Proving Temple's hypothesis for ¹Σ⁺, ³Σ⁺ and ³Π in Li₂He₂⁸⁺ (line with spacings R, 2R and R, R = 1 bohr)

Two electrons move in the continuum around fixed nuclei: Li(1), He(1), Li(2) and He(2) lie on a line in that order, with spacings R, 2R and R, where R = 1. In atomic units Ĥ = h₁ + h₂ + 1/r₁₂, with h = −∇²/2 − 3/r_Li(1) − 2/r_He(1) − 3/r_Li(2) − 2/r_He(2). Energies omit the nuclear repulsion, 2·6/1 + 6/2 + 4/3 + 9/3 + 6/4 ≈ 20.833. The point group is C∞v, of whose rotations about the z axis only multiples of 45° are used to sort the states. In each of the sectors ¹Σ⁺ (totally symmetric), ³Σ⁺ and ³Π (transforming like x), the levels are E₀ ≤ E₁ ≤ …, with each multiplet counted once. How much repulsion must a bound on E₁ keep for Temple's inequality to bound E₀?

Bounds are rounded outwards (lower ones and ρ down, upper ones up). Gaps and widths come from the printed numbers, and the gaps are rounded up.

For a normalized ψ of K symmetrized correlated Gaussians, λ = ⟨Ĥ⟩ is an upper bound and r = (Ĥ − λ)ψ is the residual. If λ < ρ ≤ E₁, then (Ĥ − E₀)(Ĥ − ρ) ≥ 0, which gives Temple's E₀ ≥ λ − ‖r‖²/(ρ − λ). Even with half its kinetic energy, h is certified to stay above −16.6. So with T the electrons' kinetic energy and any s > 0, Ĥ + c ≥ (T + s)/2 for c = 33.2 + s/2. Dividing the product by Ĥ + c discounts the residual's short wavelengths, and gives the weighted bound E₀ ≥ λ − μ(ρ + c)/(ρ − λ) for a certified μ ≥ 2⟨r|(T + s)⁻¹|r⟩. Both norms are rounded up far enough to cover the rounding of λ.

The states of h below −2.49 are counted by the eigenvalues above 1 of its Birman–Schwinger kernel. Expanding that in 2024 Sturmians, with a bound on the rest, shows that eigenvalue number 24 is at most 0.991, so there are only 23: 9×σ + 5×π + 2×δ. Gaussian orbitals |i⟩ approximate those, and σ + 2×π more, marked °, allow for correlation. Bounds on their residuals prove h ≥ Σ eᵢ|i⟩⟨i| − 2.49(1 − P), where P projects on all 28. These are the main ones used below, with their radius about the centre of charge, their mean inverse distance from each kind of centre (which shows where they sit) and their e:

orbital | √⟨r²⟩ | ⟨1/r_Li(1)⟩ | ⟨1/r_He(1)⟩ | ⟨1/r_Li(2)⟩ | ⟨1/r_He(2)⟩ | e
1σ | 1.32 | 0.33 | 0.49 | 2.94 | 1.13 | −8.601
2σ | 1.78 | 2.66 | 1.35 | 0.38 | 0.27 | −8.282
3σ | 1.37 | 1.33 | 1.84 | 0.54 | 0.42 | −6.218
4σ | 2.01 | 0.36 | 0.51 | 1.21 | 2.02 | −5.651
1π | 1.6 | 0.52 | 0.67 | 0.76 | 0.55 | −4.459
5σ | 1.6 | 0.57 | 0.87 | 0.97 | 0.56 | −4.211
2π | 1.9 | 0.68 | 0.71 | 0.65 | 0.52 | −4.141
7σ | 2.2 | 0.47 | 0.57 | 0.64 | 0.65 | −3.321
4π | 2.7 | 0.34 | 0.41 | 0.51 | 0.40 | −2.675
10σ° | 1.8 | 0.57 | 0.72 | 1.93 | 0.71 | −2.028

Without repulsion a configuration has its bare energy, the sum of its e. A state with an electron outside P is only known to lie above −8.601 − 2.49 = −11.091, a ceiling on every bound from these orbitals. Bazley's projection restores part of the repulsion: by Cauchy–Schwarz, 1/r₁₂ is at least the operator that is (Q r₁₂ Q)⁻¹ on a set Q of configurations and 0 elsewhere, so that replacement lowers every level. A bound is set either by an eigenvalue of the matrix inside Q or by something left outside. Q starts from the lowest two configurations. Each later step adds the lowest one outside if that holds the bound down, and otherwise the one that gains most at that step. The first few give a certificate: with their bare energies D on a diagonal and a rounded matrix M ≥ Q r₁₂ Q, completing squares in D + M⁻¹ − x leaves as many negative ones as there are eigenvalues below x. That is done with the exact M⁻¹ and shown rounded, without terms under 0.0005, and rounding M and x can leave it a little below the table's row for the same configurations. The conclusions use each table's last row, and not these short certificates. Each table also shows how far below λ the two bounds on E₀ fall with that ρ, rounded up.

¹Σ⁺ has 10·11/2 (σ⊗σ) + 7·8/2 (π⊗π) + 2·3/2 (δ⊗δ) = 86 configurations. With K = 256 (39 s), λ = −16.475378, ‖r‖² = 0.682, s = 5, c = 35.7 and μ = 1.91×10⁻⁵.

added to Q | its bare energy | ρ set by | ρ | ρ − λ | Temple gap | weighted gap
nothing |  | 1σ 2σ | −16.883 | −0.407622 | no bound | no bound
(1σ)² | −8.601 − 8.601 = −17.202 | (2σ)² | −16.564 | −0.088622 | no bound | no bound
1σ 2σ | −8.601 − 8.282 = −16.883 | Q's matrix | −16.542 | −0.066622 | no bound | no bound
(2σ)² | −8.282 − 8.282 = −16.564 | Q's matrix | −15.845 | 0.630378 | 1.09 | 0.000602
1σ 5σ | −8.601 − 4.211 = −12.812 | Q's matrix | −15.811 | 0.664378 | 1.03 | 0.000572
1σ 4σ | −8.601 − 5.651 = −14.252 | Q's matrix | −15.784 | 0.691378 | 0.987 | 0.000551
1σ 10σ° | −8.601 − 2.028 = −10.629 | Q's matrix | −15.764 | 0.711378 | 0.959 | 0.000536
all 86 |  | Q's matrix | −15.691 | 0.784378 | 0.870 | 0.000488

In this order it takes three configurations to lift ρ above λ. For the first three, with x = −15.847:

rows of M | rows of M⁻¹, to four decimals | diagonal of D + M⁻¹ − x
0.751  −0.161  0.013 | 1.3477  0.0746  −0.0059 | −0.0073
−0.161  2.894  −0.170 | 0.0746  0.3540  0.0725 | −0.6820
0.013  −0.170  0.817 | −0.0059  0.0725  1.2392 | 0.5222

The quadratic form is about −0.682(v₂ − 0.109v₁ − 0.106v₃)² + 0.530(v₃ + 0.004v₁)² + 0.0008v₁². Outside Q nothing is below 1σ 3σ at −14.819, so E₁ ≥ −15.847, against the table's −15.845.

³Σ⁺ has 10·9/2 (σ⊗σ) + 7·6/2 (π⊗π) + 2·1/2 (δ⊗δ) = 67 configurations. With K = 256 (38 s), λ = −16.474237, ‖r‖² = 0.755, s = 10, c = 38.2 and μ = 1.21×10⁻⁵.

added to Q | its bare energy | ρ set by | ρ | ρ − λ | Temple gap | weighted gap
nothing |  | 1σ 3σ | −14.819 | 1.655237 | 0.457 | 0.000171
1σ 2σ | −8.601 − 8.282 = −16.883 | 1σ 3σ | −14.819 | 1.655237 | 0.457 | 0.000171
1σ 3σ | −8.601 − 6.218 = −14.819 | 2σ 3σ | −14.500 | 1.974237 | 0.383 | 0.000146
2σ 3σ | −8.282 − 6.218 = −14.500 | Q's matrix | −14.365 | 2.109237 | 0.358 | 0.000137
1σ 5σ | −8.601 − 4.211 = −12.812 | Q's matrix | −14.357 | 2.117237 | 0.357 | 0.000137
3σ 4σ | −6.218 − 5.651 = −11.869 | Q's matrix | −14.351 | 2.123237 | 0.356 | 0.000136
1σ 7σ | −8.601 − 3.321 = −11.922 | Q's matrix | −14.346 | 2.128237 | 0.355 | 0.000136
all 67 |  | Q's matrix | −14.338 | 2.136237 | 0.354 | 0.000136

Dropping the repulsion already gives ρ > λ. For the first three, with x = −14.365:

rows of M | rows of M⁻¹, to four decimals | diagonal of D + M⁻¹ − x
2.920  −0.371  −0.169 | 0.3519  0.0569  0.0385 | −2.1661
−0.371  2.254  0.062 | 0.0569  0.4534  −0.0127 | −0.0006
−0.169  0.062  1.453 | 0.0385  −0.0127  0.6933 | 0.5583

The quadratic form is about −2.166(v₁ − 0.026v₂ − 0.018v₃)² + 0.559(v₃ − 0.021v₂)² + 0.0006v₂². Outside Q nothing is below 1σ 4σ at −14.252, so E₁ ≥ −14.365.

³Π has 10·7 (σ⊗π) + 7·2 (π⊗δ) = 84 configurations. With K = 256 (69 s), λ = −12.4974, ‖r‖² = 0.556, s = 10, c = 38.2 and μ = 0.000106. This ψ also reaches ³Φ, which Bazley's bound puts above −11.091.

added to Q | its bare energy | ρ set by | ρ | ρ − λ | Temple gap | weighted gap
nothing |  | 1σ 2π | −12.742 | −0.2446 | no bound | no bound
1σ 1π | −8.601 − 4.459 = −13.060 | 2σ 1π | −12.741 | −0.2436 | no bound | no bound
1σ 2π | −8.601 − 4.141 = −12.742 | Q's matrix | −12.556 | −0.0586 | no bound | no bound
2σ 1π | −8.282 − 4.459 = −12.741 | 2σ 2π | −12.423 | 0.0744 | 7.48 | 0.0368
2σ 2π | −8.282 − 4.141 = −12.423 | Q's matrix | −12.332 | 0.1654 | 3.37 | 0.0166
3σ 1π | −6.218 − 4.459 = −10.677 | Q's matrix | −12.329 | 0.1684 | 3.31 | 0.0163
2σ 4π | −8.282 − 2.675 = −10.957 | Q's matrix | −12.327 | 0.1704 | 3.27 | 0.0161
all 84 |  | Q's matrix | −12.319 | 0.1784 | 3.12 | 0.0154

In this order it takes three configurations to lift ρ above λ. For the first three, with x = −12.321:

rows of M | rows of M⁻¹, to four decimals | diagonal of D + M⁻¹ − x
1.856  −0.632  −0.035 | 0.5964  0.1686  0.0132 | −0.1426
−0.632  2.241  −0.061 | 0.1686  0.4942  0.0152 | 0.0732
−0.035  −0.061  2.367 | 0.0132  0.0152  0.4231 | 0.0031

The quadratic form is about −0.143(v₁ − 1.182v₂ − 0.092v₃)² + 0.272(v₂ + 0.113v₃)² + 0.0008v₃². Outside Q nothing is below 2σ 2π at −12.423, so E₁ ≥ −12.423.

Below, E₀ is enclosed by λ and the smallest gap. Separate Ritz calculations bound E₁ from above. The width of E₀'s enclosure is given relative to the ionization energy (the ion's ground energy, from a separate trial function, less this level's upper bound: −8.569 + 16.475 = 7.906 for ¹Σ⁺, −8.569 + 16.474 = 7.905 for ³Σ⁺, −8.569 + 12.497 = 3.928 for ³Π).

sector | leading configurations of E₀ → E₁ (uncertified) | E₀ | width | E₁ | E₁ − E₀
¹Σ⁺ | 1σ 2σ (98%) → (1σ)² (95%) | [−16.475866, −16.475378] | 0.0062% | [−15.691, −15.452] | [0.784, 1.024]
³Σ⁺ | 1σ 2σ (over 99%) → 1σ 3σ (98%) | [−16.474373, −16.474237] | 0.0017% | [−14.338, −14.286] | [2.136, 2.189]
³Π | 1σ 1π (72%) → 2σ 1π (84%) | [−12.5128, −12.4974] | 0.39% | [−12.319, −12.289] | [0.178, 0.224]

The second Ritz value of ψ's Gaussians, −15.445 in ¹Σ⁺ and −12.142 in ³Π, is above E₁ and would be a false ρ. The lowest triplet is ³Σ⁺, as the same methods give ³Π ≥ −12.5128, ³Δ ≥ −11.205 and at least −11.091 in every other sector.